Moment bounds for a ligand-bridged pair of spin-1 ions, with an extra electron

The cluster has five orbitals and seven electrons, with model parameters in eV:
- ions A and B: orbitals d₁ and d₂ at ε = −3.8; U = 4, J = 0.6
- ligand L: orbital p at ε = 0; no interaction
Each atom has Σ εᵢnᵢ + U Σ nᵢ↑nᵢ↓, plus Kanamori's (U − 5J/2)nᵢnⱼ − 2J Sᵢ·Sⱼ + J(c†ᵢ↑c†ᵢ↓cⱼ↓cⱼ↑ + h.c.) for each pair of its orbitals. The hopping −t Σσ (c†ᵢσ cⱼσ + h.c.) has t = 1 for A(d₁)–L(p) and B(d₁)–L(p).

E(S) is this finite model's lowest energy with total spin S, measured from −7.8 eV, the rounded minimum without hopping. Do high-degree operators on single atoms or bilinears between atoms give the better lower bound?

Bounds are rounded outwards (lower ones down, upper ones up). Gaps and percentages come from the printed numbers.

Writing n(s) for n electrons with spin s, the interacting atoms have these lowest energies at and near their fillings:
- A and B: 1(1/2) at −3.8; 2(0) at −4.2; 2(1) at −5.4; 3(1/2) at −2.4; 4(0) at 2.8

Without hopping, a lowest state has 2(1) on A, 2(0) on L and 3(1/2) on B, at −5.4 − 2.4. With it, numerical eigenvectors give E(1/2) ≤ −0.5902 and E(3/2) ≤ −0.5615. For certified lower bounds we minimize ⟨H⟩ over symmetric moments that make ⟨X†Y⟩ positive semidefinite for X and Y in one list for the whole cluster, in a state annihilated by Σnᵢ − 7, by the total Sᶻ − S and S⁺, and by operators that lead to an impossible sector. The list always has 1, c, c† and the bilinears within each atom.

One route adds the bilinears between atoms, which gives the D, Q and G conditions. The other makes each interacting atom's density matrix positive, and adds the spin-½ parts of its cubic operators c†cc and quintic ones c†c†ccc, with adjoints, in which just one orbital, a hopping one, appears an odd number of times. For example, with A's orbitals numbered in order, the commutator of c₁↑ with that atom's energy is −3.8c₁↑ + 4n₁↓c₁↑ + 2.2n₂↑c₁↑ + 2.8n₂↓c₁↑ − 0.6S⁻₂c₁↓ + 0.6c†₁↓c₂↓c₂↑. Spin dressing adds Sᶻc↑ + S⁻c↓, with an ion's spin and another atom's hopping electron.

constraints | moments for each S | seconds | E(1/2) ≥ | E(3/2) ≥ | gap/|E(1/2)|
atomic density matrices | 52, 52 | 0.1 | −1.124 | −0.5616 | 90%
those + cubic | 88, 88 | 0.3 | −0.760 | −0.5616 | 29%
those + cubic + quintic | 156, 156 | 0.4 | −0.717 | −0.5616 | 21%
DQG | 91, 91 | 0.2 | −0.948 | −0.5616 | 61%
DQG + atomic density matrices | 96, 96 | 0.4 | −0.728 | −0.5616 | 23%
both routes | 184, 184 | 0.7 | −0.6703 | −0.5616 | 14%
both + spin dressing | 229, 229 | 0.9 | −0.6178 | −0.5616 | 4.7%

For the doublet, which hopping takes down to −0.590 eV, DQG leaves 2.8 times the gap that the atomic route does. The trial states put the quartet 28.7 meV above the doublet, and the table proves at least 28.6 meV. These are some uncertified optimal moments for S = 1/2, each rounded on its own, where a hop is Σσ (c†c + h.c.).

mean of | first row | with cubic | DQG | last row | trial state, symmetrized
electrons in A(d₁) | 1.080 | 1.114 | 1.257 | 1.134 | 1.088
electrons in A(d₂) | 1.557 | 1.504 | 1.293 | 1.452 | 1.497
electrons in L(p) | 1.728 | 1.764 | 1.900 | 1.828 | 1.830
spin squared on A | 1.205 | 1.172 | 1.254 | 1.232 | 1.227
hop A(d₁)–L(p) | 0.970 | 0.776 | 0.427 | 0.634 | 0.632
spin product of A and B | −0.737 | −0.750 | −0.861 | −0.827 | −0.824

Scaling every hopping changes the comparison as follows, leaving out S = 3/2 (within 1 meV throughout).

S | factor | E(S) ≤ | with cubic | gap | DQG | gap
1/2 | 0.25 | −0.0331 | −0.0501 | 51% | −0.574 | 1634%
1/2 | 0.5 | −0.1364 | −0.1964 | 44% | −0.644 | 372%
1/2 | 2 | −2.4091 | −2.700 | 12% | −2.4752 | 2.7%
1/2 | 4 | −7.3664 | −7.684 | 4.3% | −7.3787 | 0.17%